Weighted cluster bounds for the t–J model on a two-dimensional net with four-rings and four sites per cell at n = 1/2

Spin-½ electrons move on an infinite two-dimensional lattice with sites A, B, C and D in each cell, and the operators c are projected so that no site is doubly occupied. Each cell's bonds, with the far end's cell offset in brackets, are of five types:
  α: A–B
  β: A–C, B–D
  γ: C–D
  δ: B–A(0,1)
  ζ: A–A(1,1), B–B(1,1)
Coordination numbers are 5 for A and B, and 2 for C and D.

  H = Σ_bonds [−t T_ij + J(S_i·S_j − (1/4) n_i n_j)],

with T_ij = Σ_σ (c†_iσ c_jσ + h.c.), n_i = n_i↑ + n_i↓ and S_i the spin at i. Here t = 1 and J = 1. There are n = 1/2 electrons per site, or 2 per cell, and e is the ground-state energy per site. How well do clusters of 2 to 10 sites bound e from below?

Bounds are rounded outwards (lower ones down, upper ones up). Unless stated otherwise, gaps and percentages come from the printed numbers.

Single bonds. First write H as a sum of two-site operators h.
  α, 1 per cell (1 = A, 2 = B): h = −T_12 + S_1·S_2 − 0.25 n_1 n_2. With N = 0 to 2 electrons the lowest levels are 0, −1 and −1.
  β, 2 per cell (1 = A, 2 = C): the same h as α.
  γ, 1 per cell (1 = C, 2 = D): the same h as α.
  δ, 1 per cell (1 = B, 2 = A): the same h as α.
  ζ, 2 per cell (1 = A, 2 = A): the same h as α.
The minima add, so e ≥ [−1 + 2 × (−1) − 1 − 1 + 2 × (−1)]/4 = −1.7500.

Upper bounds come from trial states. Uncorrelated sites, filled at random, have energy −7/64. A Fermi sea with one fixed spin direction on each site (a net spin of 0.25 per site) gives e ≤ −0.7526. Separate strips holding 13/14 of the bonds, in matrix-product states of bond dimension 120, give e ≤ −0.9877. A gap is the distance from a lower bound to −0.9877, relative to the energy −7/64 + 0.9877 ≈ 0.8783 gained over the uncorrelated sites.

Anderson's clusters. Averaging a ground state over the lattice's symmetries keeps its energy and gives equivalent terms equal means. The equivalent sites are A ~ B and C ~ D. So if a cluster operator h has the same total coefficient, for each type of term, as one cell of H − μ Σ n_i, then 4e − 2μ = ⟨h⟩, which is at least the lowest level λ of h over all sectors of particle number and Sᶻ. Each bound has its own best μ, and a cluster's means refer to a mixture of the lowest states of h with the right density. Several clusters (I, II, …) may share h, and then their λ add. In equal sharing, each of them counts once for every symmetric copy that it has per cell. The table gives the lower bound on e when each total is shared equally, and when the shares are optimized. Sites are named by position, so B10 is site B of cell (1,0).
row | sites | shape | bonds | largest sector | equal weights | optimized | gap | seconds
(a) | A00 C00 D00; A00 B00 A11; B00 D00 A01 | path; path; path | 1β 1γ; 1α 1ζ; 1β 1δ | 6 | −1.5708 | −1.5406 | 63% | 0.2
(b) | A00 B00 C00 D00; B00 A01 B11 A12 | 4-ring; 4-ring | 1α 2β 1γ; 2δ 2ζ | 12 | −1.4855 | −1.4855 | 57% | <0.1
(c) | A00 B00 C00 D00; A00 B10 A11 C11 | 4-ring; star | 1α 2β 1γ; 1β 1δ 1ζ | 12 | −1.5203 | −1.4857 | 57% | 0.2
(d) | A00 B00 C00 D00 A11; A00 B00 C00 D00 A01 | 4-ring, one dangling site; 4-ring, one dangling site | 1α 2β 1γ 1ζ; 1α 2β 1γ 1δ | 30 | −1.3819 | −1.3565 | 42% | 0.4
(e) | A00 B00 C00 D00 A01 B11 | 4-ring, two dangling sites | 1α 2β 1γ 1δ 1ζ | 90 | −1.2995 | −1.2559 | 31% | 0.2
(f) | A00 B00 C00 D00 A01 A11 B11 | two 4-rings, one dangling site | 2α 2β 1γ 1δ 2ζ | 210 | −1.2327 | −1.2035 | 25% | 0.5
(g) | A00 B10 A11 B11 C11 D11 A22 | 4-ring, three dangling sites | 1α 2β 1γ 1δ 2ζ | 210 | −1.2277 | −1.1543 | 19% | 0.4
(h) | A00 B00 C00 D00 A01 A11 B11 A12 | three 4-rings | 2α 2β 1γ 2δ 3ζ | 560 | −1.2233 | −1.1805 | 22% | 0.7
(i) | A00 B00 B10 A11 B11 C11 D11 A22 | two 4-rings, two dangling sites | 2α 2β 1γ 1δ 3ζ | 560 | −1.2012 | −1.1442 | 18% | 0.8
(j) | A00 B00 C00 D00 A01 A11 B11 C11 D11 | three 4-rings, one dangling site | 2α 4β 2γ 1δ 2ζ | 1680 | −1.1976 | −1.1768 | 22% | 2
(k) | A00 C00 D00 B10 A11 B11 C11 D11 A22 | 4-ring, five dangling sites | 1α 3β 2γ 1δ 2ζ | 1680 | −1.2273 | −1.1517 | 19% | 3
(l) | A00 B00 C00 D00 A01 A11 B11 C11 D11 A12 | four 4-rings | 2α 4β 2γ 2δ 3ζ | 4200 | −1.1833 | −1.1493 | 18% | 6
(m) | A00 B00 B10 A11 B11 C11 D11 A12 A22 B22 | three 4-rings, two dangling sites | 3α 2β 1γ 2δ 4ζ | 4200 | −1.1498 | −1.1126 | 14% | 3
With equal weights (k) loses to some smaller cluster. Optimized, (i) with 8 sites beats every equal-weight row. At equal size, optimized (g) beats (f), (i) beats (h), (k) beats (j) and (m) beats (l) despite having fewer bonds.

Number the sites as listed, from 1. Row (c) has bonds α 12, β 13 24, γ 34 in I and β 34, δ 23, ζ 13 in II. Its optimized weights, at μ = −0.99, round to
  h on I = −T_12 − 1.43(T_13 + T_24)/2 − T_34 + S_1·S_2 − 1.49(S_1·S_3 + S_2·S_4)/2 + S_3·S_4 − 0.25 n_1 n_2 − 2.93(n_1 n_3 + n_2 n_4)/2 − 0.25 n_3 n_4 + 1.76(n_1 + n_2)/2 + 2.61(n_3 + n_4)/2.
  h on II = −0.57 T_34 − T_23 − 2 T_13 + 3.49 S_3·S_4 + S_2·S_3 + 2 S_1·S_3 + 2.43 n_3 n_4 − 0.25 n_2 n_3 − 0.5 n_1 n_3 + 0.06 n_1 − 0.25 n_2 + 0.41 n_3 − 0.63 n_4.
With 0, 1, 2, … electrons the lowest levels are about 0.00, −0.65, −0.808, −0.796, −0.70 on I; 0.00, −2.15, −3.155, −3.152, −1.74 on II. The proved minima give e ≥ [−0.8076 − 3.1553 − 0.99 × 2]/4 ≥ −1.4858. Keeping more decimals of the minima gives −1.4857.

Row (e) has bonds α 12, β 13 24, γ 34, δ 25, ζ 26. Its optimized weights, at μ = −0.61, round to
  h = −T_12 − 0.28 T_13 − 1.72 T_24 − T_34 − T_25 − 2 T_26 + S_1·S_2 − 0.04 S_1·S_3 + 2.04 S_2·S_4 + S_3·S_4 + S_2·S_5 + 2 S_2·S_6 − 0.25 n_1 n_2 − 0.24 n_1 n_3 − 0.26 n_2 n_4 − 0.25 n_3 n_4 − 0.25 n_2 n_5 − 0.5 n_2 n_6 − 0.17 n_1 + 1.08 n_2 + 0.14 n_5 + 0.17 n_6 + 0.51 n_3 + 0.71 n_4.
The levels are about 0.00, −2.42, −3.75, −3.803, −3.804, −3.36, −2.17. The proved minimum gives e ≥ [−3.8044 − 0.61 × 2]/4 = −1.2561. A separate certificate, not shown, has less rounded coefficients, and its own minimum over all particle numbers gives −1.2559.

Row (g) has bonds α 34, β 35 46, γ 56, δ 23, ζ 13 37. In its certificate, at μ = −0.59, h is the sum over rows of the coefficient times the average of the operators.
operators | equal share | mean at equal shares (uncertified) | optimized coefficient, rounded
T_ij on β bonds, total −2:
  T_35 | 1/2 | 0.41 | −1.68
  T_46 | 1/2 | 0.63 | −0.32
S_i·S_j on β bonds, total 2:
  S_3·S_5 | 1/2 | −0.04 | 2.33
  S_4·S_6 | 1/2 | −0.18 | −0.33
n_i n_j on β bonds, total −0.5:
  n_3 n_5 | 1/2 | 0.25 | −0.15
  n_4 n_6 | 1/2 | 0.25 | −0.35
n_i on A and B, total 1.18:
  n_1, n_7 | 2/5 | 0.43 | −0.14
  n_2 | 1/5 | 0.43 | −0.07
  n_3 | 1/5 | 0.61 | 1.35
  n_4 | 1/5 | 0.62 | 0.04
n_i on C and D, total 1.18:
  n_5 | 1/2 | 0.45 | 0.68
  n_6 | 1/2 | 0.55 | 0.5
The terms that leave no choice add −T_34 − T_56 − T_23 − 2(T_13 + T_37)/2 + S_3·S_4 − 0.25 n_3 n_4 + S_5·S_6 − 0.25 n_5 n_6 + S_2·S_3 − 0.25 n_2 n_3 + 2(S_1·S_3 + S_3·S_7)/2 − 0.5(n_1 n_3 + n_3 n_7)/2.
The levels are about 0.00, −2.02, −3.28, −3.438, −3.435, −3.435, −3.22, −2.09. The proved minimum gives e ≥ [−3.4384 − 0.59 × 2]/4 = −1.1546. A separate certificate with less rounded coefficients gives −1.1543. Equal weights let ⟨T_46⟩ exceed ⟨T_35⟩ by 0.22, and the optimum brings both to about 0.53.

Reweighting (g) gains 0.0734, or 31% of its gap at equal weights. By the unrounded bounds of separate runs, reweighting only n_i gives 42% of that gain, only T_ij gives 14%, only S_i·S_j gives 13% and only n_i n_j gives under 1%. Reweighting all but n_i gives 59%, all but T_ij gives 86%, all but S_i·S_j gives 70% and all but n_i n_j gives over 99%.

The gap 0.1666 of (g) splits among the terms of H by the difference of their uncertified means:
term | coefficient per site | mean in the bound | in the best trial state | part of the gap
T_ij on α bonds | −0.25 | 0.502 | 0.578 | −0.019
T_ij on β bonds | −0.5 | 0.528 | 0.638 | −0.055
T_ij on γ bonds | −0.25 | 0.686 | 0.655 | 0.008
T_ij on δ bonds | −0.25 | 0.504 | 0.156 | 0.087
T_ij on ζ bonds | −0.5 | 0.504 | 0.217 | 0.144
S_i·S_j on α bonds | 0.25 | −0.068 | −0.146 | −0.020
n_i n_j on β bonds | −0.125 | 0.197 | 0.160 | 0.005
S_i·S_j on γ bonds | 0.25 | −0.054 | −0.091 | −0.009
S_i·S_j on δ bonds | 0.25 | −0.076 | −0.019 | 0.014
n_i n_j on δ bonds | −0.0625 | 0.217 | 0.285 | −0.004
S_i·S_j on ζ bonds | 0.5 | −0.076 | −0.026 | 0.025
n_i n_j on ζ bonds | −0.125 | 0.217 | 0.287 | −0.009
Three smaller terms, not listed, make up −0.0004.

Result: −1.1126 ≤ e ≤ −0.9877, a gap of 14%. The lower bound comes from row (m), by a separate certificate that is not shown. The best mean-field energy found, −0.7526, is too high by 0.2351 to 0.3600.